Local-energy lower bounds in the S sector of charges −1, −2, +3 with masses 6, 1, ∞

Particles 1, 2 and 3 have charges −1, −2, +3 and masses 6, 1, ∞, and move in continuous space. With ħ = 1,
H = p₁²/12 + p₂²/2 − 3/r₁ − 6/r₂ + 2/r₁₂,
where r₁ and r₂ are measured from particle 3.
The S sector has L = 0 and even parity. Its continuum starts at E∞ = −27, the 1s energy of the pair (1, 3). Bound the bottom E₁ of its spectrum from below without knowing any higher level, with gaps relative to the binding energy B = E∞ − E₁.

Bounds and the final range are rounded outwards (lower ends down, upper ends up). Gaps come from the printed numbers.

Barta's inequality. Take φ = exp(−S), which needn't be normalizable. Writing ψ = φf gives ⟨H⟩ = ∫ |φ|² Σᵢ|∇ᵢf|²/(2mᵢ) + ⟨Hφ/φ⟩, so E₁ is at least the infimum of the local energy Hφ/φ = V + Σᵢ(ΔᵢS − |∇ᵢS|²)/(2mᵢ). The poles of the potential V cancel if S's slope in each distance is exactly that pair's reduced mass times its attraction, here 6 × 3, 1 × 6 and −(6/7) × 2. That gives S₀ = 18r₁ + 6r₂ − (12/7)r₁₂ and, with θᵢ the angle at particle i,
Hφ/φ = −327/7 + (36/7) cos θ₁ + (72/7) cos θ₂.
This is least on a straight line, since a stationary triangle would need all three cosines' coefficients to share a strict sign. With particle 1, 2 or 3 in the middle it is −291/7, −363/7 or −219/7, so E₁ ≥ −363/7. Dropping the repulsion gives −45, which is better. From above, 126 Hylleraas terms give E₁ ≤ −35.6829, which sets the scale B ≈ 8.683.

Cubic corrections. Take S = S₀ + P/(ℓ² + r₁² + r₂²) with ℓ = 0.5, where the cubic P leaves those slopes unchanged wherever two particles meet. Hφ/φ is concave in P, so the best P solves a convex problem. Its terms were dropped one at a time, always the one least missed on a sample of triangles. The table admits them in the reverse order, and gives the best bound so far:
term added | E₁ ≥ | gap/B
r₁(r₂² − r₁₂²) | −363/7 | 1.9
r₁₂² | −48.1 | 1.4
r₂³ | −45.16 | 1.1
r₁³ | −44.05 | 0.96
r₁₂³ | −42.14 | 0.74
r₂(r₁² − r₁₂²) | −41.02 | 0.61
[r₁r₂(r₁ + r₂ − r₁₂) + r₁₂(r₁² + r₂²)/2] | −40.11 | 0.51
r₂² | −39.94 | 0.49
r₁₂(r₁² − r₂²) | −39.75 | 0.47
r₁² | −39.75 | 0.47
With all the terms, ℓ = 0.07 gives −41.33, ℓ = 0.2 gives −40.3 and ℓ = 1 gives −39.92.

Certificates. Clearing denominators turns Hφ/φ − E into a polynomial of degree 11, and its Bernstein coefficients are checked to be nonnegative on boxes of size and shape that cover all triangles, however large. With P's coefficients rounded, which can cost a little,
P = 0.28r₁₂² − r₁(r₂² − r₁₂²) proves E₁ ≥ −48.2;
P = 0.83r₁₂² − 3.4r₁³ − 1.5r₂³ − 0.73r₁₂³ − 1.4r₁(r₂² − r₁₂²) proves E₁ ≥ −42.39;
P = 0.542r₂² + 0.52r₁₂² − 5.09r₁³ − 3.25r₂³ − 1.54r₁₂³ − 1.6r₁(r₂² − r₁₂²) − 2.79r₂(r₁² − r₁₂²) + 0.991r₁₂(r₁² − r₂²) + 2.18[r₁r₂(r₁ + r₂ − r₁₂) + r₁₂(r₁² + r₂²)/2] proves E₁ ≥ −39.75. On a few triangles, the local energy of S₀ compares as follows with that for the last P, whose three parts use the unrounded slopes:
r₁, r₂, r₁₂ | Hφ/φ for S₀ | S's three slopes | V | terms linear in S | quadratic term | Hφ/φ
0.2, 0.4, 0.2 | −41.6 | 17.0, 4.14, −0.554 | −20.0 | 19.3 | −32.0 | −32.7
0.2, 0.4, 0.6 | −31.3 | 17.5, 4.72, −0.362 | −26.7 | 21.8 | −34.0 | −38.9
0.2, 1, 0.8 | −41.6 | 18.1, 2.27, 0.299 | −18.5 | 17.3 | −29.6 | −30.8
0.4, 0.2, 0.2 | −51.9 | 14.1, 5.98, −0.237 | −27.5 | 35.3 | −35.3 | −27.5
0.4, 2, 2 | −36.1 | 18.4, 2.38, −0.0216 | −9.5 | 8.7 | −31.1 | −31.9
0.8, 1, 0.2 | −41.6 | 15.1, 4.47, −1.01 | 0.25 | 0.97 | −27.54 | −26.32
1, 0.4, 0.8 | −45.2 | 12.6, 6.42, 0.729 | −15.5 | 18.2 | −34.1 | −31.4
1.2, 1.6, 2 | −35.4 | 15.8, 3.62, 0.215 | −5.3 | 3.0 | −28.2 | −30.5

What holds the cubic bound down at ℓ = 0.5. The dual optimum (uncertified) is a distribution over the triangles where Hφ/φ is least. Each row merges nearby triangles and shows the heaviest:
weight | r₁, r₂, r₁₂
37% | 0.184, 0.308, 0.463
34% | ≈ 0, 0.270, 0.270 (flat)
8% | 0.0749, 0.0749, ≈ 0 (flat)
7% | infinitely large, as 0.94 : 0.29 : 1.00
6% | infinitely large, as 1.00 : 1.00 : ≈ 0 (flat)
4% | infinitely large, as 1.00 : ≈ 0 : 1.00 (flat)
4% | all others

Higher degrees. Take S = S₀ + P/(ℓ² + r₁² + r₂²)ⁿ, with P of degree 2n + 1 and ℓ from a coarse scan:
n | coefficients | ℓ | E₁ ≥ | gap/B | seconds
1 | 10 | 0.5 | −39.75 | 0.47 | 0.6
2 | 40 | 0.2 | −36.195 | 0.059 | 5
3 | 98 | 0.2 | −35.76 | 0.0089 | 20
So −35.76 ≤ E₁ ≤ −35.6829. The binding energy lies between 8.6829 and 8.7600.